The order of the low levels of two electrons on charges 3/2, 1, 1 and 1 (centred triangle, R = 2 bohr)

Two electrons move in the continuum around fixed point charges: X(2), X(3) and X(4) form an equilateral triangle, at a distance R from X(1) at its centre, where R = 2. In atomic units Ĥ = h₁ + h₂ + 1/r₁₂, with h = −∇²/2 − (3/2)/r_X(1) − 1/r_X(2) − 1/r_X(3) − 1/r_X(4). Energies omit the Coulomb energy among the centres, 3·(3/2)/2 + 3·1/3.464 ≈ 3.116. The point group is D3h, with X(1) at (0, 0, 0), X(2) at (2.00, 0, 0), X(3) at (−1.00, 1.73, 0) and X(4) at (−1.00, −1.73, 0). Levels are numbered 1¹A₁′, 2¹A₁′, … in each sector. How much of their order can be proved?

Bounds are rounded outwards (lower ones down, upper ones up). Gaps come from the printed numbers.

The states of h below −0.455 are counted by the eigenvalues above 1 of its Birman–Schwinger kernel. Expanding that in 1540 Sturmians, with a bound on the rest, shows that eigenvalue number 31 is at most 0.975, so there are only 30: 7×a₁′ + 6×e′ + 4×a₂″ + 3×e″ + a₂′. Gaussian orbitals |i⟩ approximate those, and a₁′ + 2×e′ + e″ more allow for correlation. Bounds on their residuals prove h ≥ Σ eᵢ|i⟩⟨i| − 0.455(1 − P), where P projects on all 37. These are the main ones used below, with their radius about the centre of charge, their mean inverse distance from each kind of centre (which shows where they sit) and their e:

orbital | √⟨r²⟩ | ⟨1/r_X(1)⟩ | ⟨1/r_X(2)⟩ | e
1a₁′ | 1.14 | 1.50 | 0.51 | −2.6337
1e′ | 2.13 | 0.56 | 0.60 | −1.7544
2a₁′ | 2.42 | 0.75 | 0.55 | −1.5012
1a₂″ | 2.20 | 0.58 | 0.40 | −1.3710
2e′ | 2.7 | 0.44 | 0.43 | −1.0979
3a₁′ | 3.1 | 0.39 | 0.36 | −0.9648
1e″ | 3.2 | 0.38 | 0.34 | −0.9316
3e′ | 4.0 | 0.35 | 0.31 | −0.8495

Without repulsion a configuration has its bare energy, the sum of its e. A state with an electron outside P is only known to lie above −2.6337 − 0.455 = −3.0887, a ceiling on every bound from these orbitals. Bazley's projection restores part of the repulsion: by Cauchy–Schwarz, 1/r₁₂ is at least the operator that is (Q r₁₂ Q)⁻¹ on a set Q of configurations and 0 elsewhere, so that replacement lowers every level. Here Q holds all 1369 products, and the true Ĥ in the same space gives upper bounds (20 s). Each gap is relative to the level's distance below the one-electron ion at −2.633.

level | leading configuration (uncertified) | its bare energy | lower | upper | gap
1¹A₁′ | (1a₁′)² 91% | −2.6337 − 2.6337 = −5.2674 | −4.505 | −4.453 | 2.9%
1³E′ | 1a₁′ 1e′ 98% | −2.6337 − 1.7544 = −4.3881 | −3.947 | −3.936 | 0.84%
1¹E′ | 1a₁′ 1e′ 94% | −2.6337 − 1.7544 = −4.3881 | −3.863 | −3.840 | 1.9%
1³A₁′ | 1a₁′ 2a₁′ 97% | −2.6337 − 1.5012 = −4.1349 | −3.719 | −3.701 | 1.7%
2¹A₁′ | 1a₁′ 2a₁′ 79% | −2.6337 − 1.5012 = −4.1349 | −3.604 | −3.535 | 7.6%
1³A₂″ | 1a₁′ 1a₂″ 95% | −2.6337 − 1.3710 = −4.0047 | −3.570 | −3.553 | 1.8%
1¹A₂″ | 1a₁′ 1a₂″ 88% | −2.6337 − 1.3710 = −4.0047 | −3.514 | −3.483 | 3.6%
2³E′ | 1a₁′ 2e′ 93% | −2.6337 − 1.0979 = −3.7316 | −3.356 | −3.345 | 1.5%
2¹E′ | 1a₁′ 2e′ 85% | −2.6337 − 1.0979 = −3.7316 | −3.351 | −3.338 | 1.8%
2³A₁′ | 1a₁′ 3a₁′ 90% | −2.6337 − 0.9648 = −3.5985 | −3.272 | −3.256 | 2.6%
3¹A₁′ | 1a₁′ 3a₁′ 87% | −2.6337 − 0.9648 = −3.5985 | −3.271 | −3.256 | 2.4%
1³E″ | 1a₁′ 1e″ 92% | −2.6337 − 0.9316 = −3.5653 | −3.237 | −3.228 | 1.5%
1¹E″ | 1a₁′ 1e″ 91% | −2.6337 − 0.9316 = −3.5653 | −3.235 | −3.226 | 1.5%
3³E′ | 1a₁′ 3e′ 88% | −2.6337 − 0.8495 = −3.4832 | −3.206 | −3.196 | 1.8%
3¹E′ | 1a₁′ 3e′ 73% | −2.6337 − 0.8495 = −3.4832 | −3.189 | −3.173 | 3.0%
1³A₂′ | (1e′)² 97% | −1.7544 − 1.7544 = −3.5088 | −3.167 | −3.158 | 1.7%

The same calculation puts every other level at −3.152 or above, so exactly 4·1 + 4·2 + 4·3 + 4·6 = 48 states lie lower, counting each level's spin and spatial degeneracy. The proved order is 1¹A₁′ < 1³E′ < 1¹E′ < 1³A₁′ < {2¹A₁′, 1³A₂″} < 1¹A₂″ < {2³E′, 2¹E′} < {2³A₁′, 3¹A₁′} < {1³E″, 1¹E″} < 3³E′ < 3¹E′ < 1³A₂′, with overlapping enclosures in braces. Repulsion puts 3¹E′ below 1³A₂′, although 1a₁′ 3e′ starts 0.0256 above (1e′)².

Separate Temple–Lehmann bounds with correlated Gaussians narrow 1¹A₁′ to [−4.461129, −4.4611120], 1³E′ to [−3.937683, −3.937562], 1¹E′ to [−3.844201, −3.844034] and 2¹A₁′ to [−3.54984, −3.54970]. That sharpens the order to 1¹A₁′ < 1³E′ < 1¹E′ < 1³A₁′ < 1³A₂″ < 2¹A₁′ < 1¹A₂″ < {2³E′, 2¹E′} < {2³A₁′, 3¹A₁′} < {1³E″, 1¹E″} < 3³E′ < 3¹E′ < 1³A₂′.

Where one configuration makes up at least half of both a triplet and a singlet of the same symmetry, the best of these enclosures test Hund's rule. The means are those of the pure configuration in each spin:

configuration | levels | ⟨r₁₂⟩ | ⟨1/r₁₂⟩ | singlet − triplet | lower level
1a₁′ 1e′ | 1³E′, 1¹E′ | 2.44, 2.07 | 0.471, 0.611 | [0.093361, 0.093649] | triplet
1a₁′ 2a₁′ | 1³A₁′, 2¹A₁′ | 2.53, 2.39 | 0.449, 0.643 | [0.15116, 0.16930] | triplet
1a₁′ 1a₂″ | 1³A₂″, 1¹A₂″ | 2.43, 2.15 | 0.481, 0.599 | [0.039, 0.087] | triplet
1a₁′ 2e′ | 2³E′, 2¹E′ | 2.80, 2.75 | 0.414, 0.454 | [−0.006, 0.018] | undecided
1a₁′ 3a₁′ | 2³A₁′, 3¹A₁′ | 3.15, 3.13 | 0.367, 0.387 | [−0.015, 0.016] | undecided
1a₁′ 1e″ | 1³E″, 1¹E″ | 3.17, 3.15 | 0.365, 0.379 | [−0.007, 0.011] | undecided
1a₁′ 3e′ | 3³E′, 3¹E′ | 3.94, 3.90 | 0.311, 0.355 | [0.007, 0.033] | triplet